Conserved strings in an Ising model with transverse fields on some sites on an open chain of five sites

Each site has a spin ½ with Pauli matrices X, Y, Z, and a string is a product of these. Find the lowest eigenvalue E₀, and the next, of
  (a) H = −2Z₁Z₂ − 3Z₂Z₃ − 3Z₃Z₄ − 2Z₄Z₅ − X₁ − 4X₅
  (b) H = −3Z₁Z₂ − 2Z₂Z₃ − 3Z₃Z₄ − Z₄Z₅ − 4X₃
  (c) H = Z₁Z₂ + Z₂Z₃ + Z₃Z₄ + Z₄Z₅ − X₁ − X₅
  (d) H = −2Z₁Z₂ − 2Z₂Z₃ − 2Z₃Z₄ − 2Z₄Z₅ − 3X₄

Lower bounds are rounded down. Percentages come from the rounded numbers as printed.

(a) A sum Σ aP of mutually anticommuting strings squares to Σ a², so it is at least −√(Σ a²). Splitting the terms into such groups,
  −X₁ − 2Z₁Z₂ ≥ −√(1 + 4) = −√5
  −4X₅ − 2Z₄Z₅ ≥ −√(16 + 4) = −2√5
  −3Z₂Z₃ − 3Z₃Z₄ ≥ −6 (term by term)
and E₀ ≥ −6 − 3√5 ≥ −12.7083.

The independent strings q₁ = Z₂Z₃ and q₂ = Z₃Z₄ commute with each other and with every term, so each can be set to ±1. Since Z₂Z₃ = q₁, Z₃Z₄ = q₂,
  H = −3q₁ − 3q₂ − 2Z₁Z₂ − X₁ − 2Z₄Z₅ − 4X₅.
Here Z₁Z₂ and X₁ anticommute, and Z₄Z₅ and X₅ anticommute, while the two groups commute. In a sector both groups and their product are traceless, so each gives a square root with either sign.

Each row is a sector. Its lowest level is the constant, if any, minus the length of each vector of coefficients.
q₁ q₂ | constant | coefficients of Z₁Z₂, X₁ | coefficients of Z₄Z₅, X₅ | lowest level
+ + | −6 | (−2, −1) | (−2, −4) | −6 − 3√5 ≈ −12.708
+ − | 0 | (−2, −1) | (−2, −4) | −3√5 ≈ −6.708
− + | 0 | (−2, −1) | (−2, −4) | −3√5 ≈ −6.708
− − | 6 | (−2, −1) | (−2, −4) | 6 − 3√5 ≈ −0.708

Each choice of the q's and of the roots' signs holds two states. So E₀ = −6 − 3√5 ≈ −12.7082, with two states. The next level is −6 − √5, from a positive root in the row (+ +), and the gap is 2√5 ≈ 4.4721. The first bound was already exact.

(b) Grouping the terms,
  −4X₃ − 3Z₃Z₄ ≥ −√(16 + 9) = −5
  −3Z₁Z₂ − 2Z₂Z₃ − Z₄Z₅ ≥ −6 (term by term)
and E₀ ≥ −11.

The independent strings q₁ = Z₁Z₂, q₂ = Z₂Z₄ and q₃ = Z₄Z₅ commute with each other and with every term, so each can be set to ±1. Since Z₃Z₄ = q₂·Z₂Z₃, Z₁Z₂ = q₁, Z₄Z₅ = q₃,
  H = −3q₁ − q₃ + (−2 − 3q₂)Z₂Z₃ − 4X₃.
Here Z₂Z₃ and X₃ anticommute. In a sector their sum is traceless, and gives a square root with either sign.

q₁ q₂ q₃ | constant | coefficients of Z₂Z₃, X₃ | lowest level
+ + + | −4 | (−5, −4) | −4 − √41 ≈ −10.403
+ + − | −2 | (−5, −4) | −2 − √41 ≈ −8.403
+ − + | −4 | (1, −4) | −4 − √17 ≈ −8.123
+ − − | −2 | (1, −4) | −2 − √17 ≈ −6.123
− + + | 2 | (−5, −4) | 2 − √41 ≈ −4.403
− + − | 4 | (−5, −4) | 4 − √41 ≈ −2.403
− − + | 2 | (1, −4) | 2 − √17 ≈ −2.123
− − − | 4 | (1, −4) | 4 − √17 ≈ −0.123

Each choice of the q's and of the roots' signs holds two states. So E₀ = −4 − √41 ≈ −10.4031, with two states. The next level is −2 − √41, and the gap is 2. The first bound was 5.7% too low.

(c) Grouping the terms,
  −X₁ + Z₁Z₂ ≥ −√(1 + 1) = −√2
  −X₅ + Z₄Z₅ ≥ −√(1 + 1) = −√2
  Z₂Z₃ + Z₃Z₄ ≥ −2 (term by term)
and E₀ ≥ −2 − 2√2 ≥ −4.8285.

The independent strings q₁ = Z₂Z₃ and q₂ = Z₃Z₄ commute with each other and with every term, so each can be set to ±1. Since Z₂Z₃ = q₁, Z₃Z₄ = q₂,
  H = q₁ + q₂ + Z₁Z₂ − X₁ + Z₄Z₅ − X₅.
Here Z₁Z₂ and X₁ anticommute, and Z₄Z₅ and X₅ anticommute, while the two groups commute. In a sector both groups and their product are traceless, so each gives a square root with either sign.

q₁ q₂ | constant | coefficients of Z₁Z₂, X₁ | coefficients of Z₄Z₅, X₅ | lowest level
+ + | 2 | (1, −1) | (1, −1) | 2 − 2√2 ≈ −0.828
+ − | 0 | (1, −1) | (1, −1) | −2√2 ≈ −2.828
− + | 0 | (1, −1) | (1, −1) | −2√2 ≈ −2.828
− − | −2 | (1, −1) | (1, −1) | −2 − 2√2 ≈ −4.828

Each choice of the q's and of the roots' signs holds two states. So E₀ = −2 − 2√2 ≈ −4.8284, with two states. The next level is −2√2, and the gap is 2. The first bound was already exact.

(d) Grouping the terms,
  −3X₄ − 2Z₃Z₄ ≥ −√(9 + 4) = −√13
  −2Z₁Z₂ − 2Z₂Z₃ − 2Z₄Z₅ ≥ −6 (term by term)
and E₀ ≥ −6 − √13 ≥ −9.6056.

The independent strings q₁ = Z₁Z₂, q₂ = Z₂Z₃ and q₃ = Z₃Z₅ commute with each other and with every term, so each can be set to ±1. Since Z₄Z₅ = q₃·Z₃Z₄, Z₁Z₂ = q₁, Z₂Z₃ = q₂,
  H = −2q₁ − 2q₂ + (−2 − 2q₃)Z₃Z₄ − 3X₄.
Here Z₃Z₄ and X₄ anticommute. In a sector their sum is traceless, and gives a square root with either sign.

q₁ q₂ q₃ | constant | coefficients of Z₃Z₄, X₄ | lowest level
+ + + | −4 | (−4, −3) | −9
+ + − | −4 | (0, −3) | −7
+ − + | 0 | (−4, −3) | −5
+ − − | 0 | (0, −3) | −3
− + + | 0 | (−4, −3) | −5
− + − | 0 | (0, −3) | −3
− − + | 4 | (−4, −3) | −1
− − − | 4 | (0, −3) | 1

Each choice of the q's and of the roots' signs holds two states. So E₀ = −9, with two states. The next level is −7, and the gap is 2. The first bound was 6.7% too low.